Sobolev-type inequalities for a Coulomb-plus-quadratic potential in three dimensions

(a) A particle in three dimensions has H = −∇² + V with V = r²/2 − 2/r (ħ²/2m = 1). E₀ is its lowest energy. Bound E₀ from below by integrals over the classically allowed region.
(b) As in (a), with V = r²/2 − 4/r.
(c) As in (a), with V = r²/2 − 10/r.

Bounds are rounded outwards (lower ones down, upper ones up), and integrals are rounded up. Gaps and percentages come from the rounded numbers as printed.

(a) The ground state has no node, so work among radial states. Here ∇²ψ = ψ″ + 2ψ′/r, with weight r².

On the line, a well −v binds with energy at most κ², where κ^(2p − 1) = Cₚ∫vᵖ, C₁ = 1/2, C₂ = 3/16 and C₃ = 5/36 (Keller's sharp form of Sobolev's inequality). In the variable ln r, H ≥ μ says that the well r²(μ − V) binds with κ ≤ 1/2. V increases, so for μ = V(R) it is enough that Cₚ∫r^(2p − 1)(μ − V)ᵖ dr over (0, R) is at most (1/2)^(2p − 1).

With r = Rs, μ − V = a(1 − s²) + b(1/s − 1), where a = R²/2 and b = 2/R. Let Iₚ = ∫r^(2p − 1)(μ − V)ᵖ over (0, R).

I₁ = R²(a/4 + b/2) = R⁴/8 + R. At R = 0.9, with each term rounded up, that is at most 0.0821 + 0.9 = 0.9821, within the allowed 1, so E₀ ≥ (1/2)·0.9² − 2/0.9 = −3271/1800 > −1.818.

I₂ = R⁴(a²/24 + ab/10 + b²/12) = R⁸/96 + R⁵/10 + R²/3. At R = 1.14, with each term rounded up, that is at most 0.0298 + 0.1926 + 0.4332 = 0.6556, within the allowed 2/3, so E₀ ≥ (1/2)·1.14² − 2/1.14 > −1.105.

I₃ = R⁶(a³/120 + 11a²b/420 + 9ab²/280 + b³/60) = R¹²/960 + 11R⁹/840 + 9R⁶/140 + 2R³/15. At R = 1, with each term rounded up, that is at most 0.0011 + 0.0131 + 0.0643 + 0.1334 = 0.2119, within the allowed 9/40, so E₀ ≥ 1/2 − 2 = −3/2 = −1.5.

Upper bound. The mean energy of any trial state is at least E₀. The state ψ = e^(−ar) has ⟨rⁿ⁺¹⟩/⟨rⁿ⟩ = (n + 3)/(2a), and kinetic energy a². So ⟨H⟩ = a² + 3/(2a²) − 2a, which has a minimum near a = 1.47, and a = 3/2 gives E₀ ≤ 9/4 + 2/3 − 3 = −1/12 < −0.083.

A more flexible state does better. Take ψ = (1 + 3r/2)φ with φ = e^(−2r), so that ψ′/φ = −3r − 1/2. Averaging over the normalized φ², ⟨rⁿ⁺¹⟩/⟨rⁿ⟩ = (n + 3)/4, so ⟨1/r⟩ = 2, ⟨r⟩ = 3/4, ⟨r²⟩ = 3/4, ⟨r³⟩ = 15/16 and ⟨r⁴⟩ = 45/32. Then
  norm = ⟨9r²/4 + 3r + 1⟩ = 27/16 + 9/4 + 1 = 79/16
  kinetic = ⟨9r² + 3r + 1/4⟩ = 27/4 + 9/4 + 1/4 = 37/4
  potential = ⟨9r⁴/8 + 3r³/2 + r²/2 − 9r/2 − 6 − 2/r⟩ = 405/256 + 45/32 + 3/8 − 27/8 − 6 − 4 = −2563/256
and E₀ ≤ (37/4 − 2563/256)/(79/16) = −195/1264 < −0.154.

So −1.105 ≤ E₀ ≤ −0.154, a gap of 47% of the kinetic energy (2.01). Numerically (uncertified) E₀ ≈ −0.1756. On the same scale the lower bounds −1.818, −1.105 and −1.500 miss it by 82%, 46% and 66%, and the upper bounds −0.083 and −0.154 by 4.6% and 1.1%.

(b) With r = Rs, μ − V = a(1 − s²) + b(1/s − 1), where a = R²/2 and b = 4/R.

I₁ = R²(a/4 + b/2) = R⁴/8 + 2R. At R = 0.49, with each term rounded up, that is at most 0.0073 + 0.98 = 0.9873, within the allowed 1, so E₀ ≥ (1/2)·0.49² − 4/0.49 > −8.05.

I₂ = R⁴(a²/24 + ab/10 + b²/12) = R⁸/96 + R⁵/5 + 4R²/3. At R = 0.68, with each term rounded up, that is at most 0.0005 + 0.0291 + 0.6166 = 0.6462, within the allowed 2/3, so E₀ ≥ (1/2)·0.68² − 4/0.68 > −5.66.

I₃ = R⁶(a³/120 + 11a²b/420 + 9ab²/280 + b³/60) = R¹²/960 + 11R⁹/420 + 9R⁶/35 + 16R³/15. At R = 0.58, with each term rounded up, that is at most 0.0001 + 0.0002 + 0.0098 + 0.2082 = 0.2183, within the allowed 9/40, so E₀ ≥ (1/2)·0.58² − 4/0.58 > −6.73.

Upper bound. The state ψ = e^(−ar) has ⟨rⁿ⁺¹⟩/⟨rⁿ⟩ = (n + 3)/(2a), and kinetic energy a². So ⟨H⟩ = a² + 3/(2a²) − 4a, which has a minimum near a = 2.15, and a = 9/4 gives E₀ ≤ 81/16 + 8/27 − 9 = −1573/432 < −3.64.

So −5.66 ≤ E₀ ≤ −3.64, a gap of 44% of the kinetic energy (4.58). Numerically (uncertified) E₀ ≈ −3.667. On the same scale the lower bounds −8.05, −5.66 and −6.73 miss it by 96%, 44% and 67%, and the upper by 0.59%.

(c) With r = Rs, μ − V = a(1 − s²) + b(1/s − 1), where a = R²/2 and b = 10/R.

I₁ = R²(a/4 + b/2) = R⁴/8 + 5R. At R = 0.195, with each term rounded up, that is at most 0.0002 + 0.975 = 0.9752, within the allowed 1, so E₀ ≥ (1/2)·0.195² − 10/0.195 > −51.264.

I₂ = R⁴(a²/24 + ab/10 + b²/12) = R⁸/96 + R⁵/2 + 25R²/3. At R = 0.275, with each term rounded up, that is at most 0.0001 + 0.0008 + 0.6303 = 0.6312, within the allowed 2/3, so E₀ ≥ (1/2)·0.275² − 10/0.275 > −36.326.

I₃ = R⁶(a³/120 + 11a²b/420 + 9ab²/280 + b³/60) = R¹²/960 + 11R⁹/168 + 45R⁶/28 + 50R³/3. At R = 0.235, with each term rounded up, that is at most 0.0001 + 0.0001 + 0.0003 + 0.2163 = 0.2168, within the allowed 9/40, so E₀ ≥ (1/2)·0.235² − 10/0.235 > −42.526.

Upper bound. The state ψ = e^(−ar) has ⟨rⁿ⁺¹⟩/⟨rⁿ⟩ = (n + 3)/(2a), and kinetic energy a². So ⟨H⟩ = a² + 3/(2a²) − 10a, which has a minimum near a = 5.01, and a = 5 gives E₀ ≤ 25 + 3/50 − 50 = −1247/50 = −24.94.

So −36.326 ≤ E₀ ≤ −24.940, a gap of 45% of the kinetic energy (25.1). Numerically (uncertified) E₀ ≈ −24.9403. On the same scale the lower bounds −51.264, −36.326 and −42.526 miss it by 105%, 45% and 70%, and the upper by 0.0012%.